A local average in the repulsive lattice gas on the cubic net of linked octahedra with two types of bond

The infinite cubic net of linked octahedra has sites A to F in each cell (x,y,z). With a bare letter meaning cell 0, the bonds of type 1 are the translates of A–B, A–C, A–D, A–E, B–C, B–D, B–F, C–E, C–F, D–E, D–F and E–F; those of type 2 are the translates of A–F(0,0,−1), B–E(0,−1,0) and C–D(−1,0,0). Each site holds n = 0 or 1 particles. The Boltzmann weight has a factor (1/2)^(nᵢnⱼ) for each bond of type 1, (1/4)^(nᵢnⱼ) for each bond of type 2 and (1/2)^nᵢ for each site. Bound ⟨nᵢ⟩ on site D, averaged over the lattice's symmetries, in any periodic Gibbs state.

Bounds are rounded outwards (lower ones down, upper ones up), and the gaps between them come from the printed numbers.

Averaging over lattice symmetries keeps a state Gibbs. In a Gibbs state any finite set of free sites has Boltzmann probabilities given its boundary (the Dobrushin–Lanford–Ruelle equations), but the boundary's distribution is unknown. So any quantity's average lies between its least and greatest conditional mean, and terms that average to zero by symmetry may be added to it first. The tables give these conditional means, with one boundary state for each distinct row of means, and in each ⟨X⟩ is the wanted average.

Let site 0 = A be free, with the boundary 1 = B, 2 = C, 3 = D, 4 = E, 5 = F(0,0,−1). Take X = n₀, Y = (n₁ + n₂ + n₃ + n₄ + n₅)/5 and V = n₅. By symmetry ⟨X⟩ = ⟨Y⟩ and ⟨X⟩ = ⟨V⟩.
boundary | odds 0:1 | X | Y | V | X − (3/8)(X − Y) − (1/19)(X − V) | X − (4/41)(X − Y) − (4/27)(X − V)
00000 | 2:1 | 1/3 | 0 | 0 | 0.191 | 0.251
00001 | 8:1 | 1/9 | 1/5 | 1 | 0.191 | 0.251
00010 | 4:1 | 1/5 | 1/5 | 0 | 18/95 | 0.170
00011 | 16:1 | 1/17 | 2/5 | 1 | 0.236 | 0.232
00110 | 8:1 | 1/9 | 2/5 | 0 | 0.214 | 0.123
00111 | 32:1 | 1/33 | 3/5 | 1 | 0.295 | 0.230
01110 | 16:1 | 1/17 | 3/5 | 0 | 0.259 | 0.103
01111 | 64:1 | 1/65 | 4/5 | 1 | 0.361 | 0.238
11110 | 32:1 | 1/33 | 4/5 | 0 | 0.317 | 0.101
11111 | 128:1 | 1/129 | 1 | 1 | 0.432 | 0.2516
X − (3/8)(X − Y) − (1/19)(X − V) is least at 00010, so ⟨X⟩ ≥ 18/95. X − (4/41)(X − Y) − (4/27)(X − V) is greatest at 11111, so ⟨X⟩ ≤ 0.2516.

Let sites 0 = F(0,0,−1) and 1 = A be free, with the boundary 2 = B(0,0,−1), 3 = C(0,0,−1), 4 = D(0,0,−1), 5 = E(0,0,−1), 6 = B, 7 = C, 8 = D, 9 = E. Take X = (n₀ + n₁)/2, Y = (n₂ + n₃ + n₄ + n₅ + n₆ + n₇ + n₈ + n₉)/8, V = (n₀n₂ + n₀n₃ + n₀n₄ + n₀n₅ + n₁n₆ + n₁n₇ + n₁n₈ + n₁n₉)/8 and W = (n₂n₃ + n₂n₄ + n₃n₅ + n₄n₅ + n₆n₇ + n₆n₈ + n₇n₉ + n₈n₉)/8. By symmetry ⟨X⟩ = ⟨Y⟩ and ⟨V⟩ = ⟨W⟩.
boundary | odds 00:01:10:11 | X | Y | V | W | X − (3/11)(X − Y) + (1/16)(V − W) | X − (15/68)(X − Y) + (7/99)(V − W)
00000000 | 16:8:8:1 | 3/11 | 0 | 0 | 0 | 24/121 | 0.21257
00000001 | 32:8:16:1 | 13/57 | 1/8 | 3/152 | 0 | 0.201 | 0.207
00000011 | 64:8:32:1 | 1/5 | 1/4 | 3/140 | 1/8 | 0.207 | 0.204
00000110 | 64:8:32:1 | 1/5 | 1/4 | 3/140 | 0 | 0.215 | 0.2125
00000111 | 128:8:64:1 | 37/201 | 3/8 | 9/536 | 1/4 | 0.222 | 0.210
00001111 | 256:8:128:1 | 23/131 | 1/2 | 3/262 | 1/2 | 0.234 | 0.2126
00010001 | 64:16:16:1 | 17/97 | 1/4 | 17/388 | 0 | 0.1984 | 0.195
00010011 | 128:16:32:1 | 25/177 | 3/8 | 67/1416 | 1/8 | 0.200 | 0.187
00010110 | 128:16:32:1 | 25/177 | 3/8 | 67/1416 | 0 | 0.208 | 0.196
00010111 | 256:16:64:1 | 41/337 | 1/2 | 29/674 | 1/4 | 0.212 | 0.190
00011111 | 512:16:128:1 | 1/9 | 5/8 | 0.037 | 1/2 | 0.222 | 0.192
00110011 | 256:32:32:1 | 11/107 | 1/2 | 11/214 | 1/4 | 0.199 | 0.176
00110110 | 256:32:32:1 | 11/107 | 1/2 | 11/214 | 1/8 | 0.207 | 0.185
00110111 | 512:32:64:1 | 7/87 | 5/8 | 0.047 | 3/8 | 0.208 | 0.177
00111111 | 1024:32:128:1 | 27/395 | 3/4 | 13/316 | 5/8 | 0.218 | 0.177
01100110 | 256:32:32:1 | 11/107 | 1/2 | 11/214 | 0 | 0.214 | 0.194
01100111 | 512:32:64:1 | 7/87 | 5/8 | 0.047 | 1/4 | 0.216 | 0.186
01101111 | 1024:32:128:1 | 27/395 | 3/4 | 13/316 | 1/2 | 0.226 | 0.186
01110111 | 1024:64:64:1 | 65/1153 | 3/4 | 0.042 | 1/2 | 0.217 | 0.177
01111111 | 2048:64:128:1 | 97/2241 | 7/8 | 0.036 | 3/4 | 0.225 | 0.176
11111111 | 4096:128:128:1 | 43/1451 | 1 | 43/1451 | 1 | 0.234 | 0.175
X − (3/11)(X − Y) + (1/16)(V − W) is least at 00000000, so ⟨X⟩ ≥ 24/121. X − (15/68)(X − Y) + (7/99)(V − W) is greatest at 00001111, so ⟨X⟩ ≤ 0.2126.

Using every such identity gives a linear program for the boundary states' probabilities. Each row below adds one set of free sites, which replaces any that it contains. Gaps are relative to |⟨nᵢ⟩|, which is 0.202 at the last row's midpoint.
region added | unknowns | ⟨nᵢ⟩ ≥ | ⟨nᵢ⟩ ≤ | gap | time
each single site | 12 | 0.193 | 0.221 | 14% | 0.01 s
A, B | 30 | 0.1984 | 0.2043 | 2.9% | 0.01 s
F(0,0,−1), A | 64 | 0.1989 | 0.2041 | 2.6% | 0.02 s
A, B, C | 54 | 0.1989 | 0.2039 | 2.5% | 0.02 s
A, B, E | 90 | 0.1999 | 0.2036 | 1.8% | 0.05 s
A, B, E, F | 72 | 0.1999 | 0.2035 | 1.8% | 0.04 s
A, B, C, D, E | 58 | 0.1999 | 0.2035 | 1.8% | 0.03 s
A, B, C, D, E, F | 44 | 0.1999 | 0.2035 | 1.8% | 0.03 s
A, B, C, D, E, F, A(0,0,1) | 110 | 0.20218 | 0.20272 | 0.27% | 0.2 s
A, B, E, F, A(0,0,1), B(0,0,1), E(0,0,1), F(0,0,1) | 326 | 0.20226 | 0.20265 | 0.19% | 2 s

In row 8, the range is [0.0926, 0.2246] from one region and its own symmetries alone, [0.1984, 0.2040] with identities between single sites and [0.1998, 0.2040] with those between pairs. The largest shifts, in total variation, that each neighbour alone can cause in a site's distribution sum to as much as 4×2/15 + 2/9 ≈ 0.756, so Dobrushin's criterion proves the Gibbs state unique. With the weight (1/2)^(nᵢnⱼ) changed to w^(nᵢnⱼ), row 8 gives [0.1654, 0.1713] at w = 1/5, [0.1797, 0.1851] at w = 1/3, [0.2218, 0.2239] at w = 2/3 and [0.2409, 0.2419] at w = 4/5.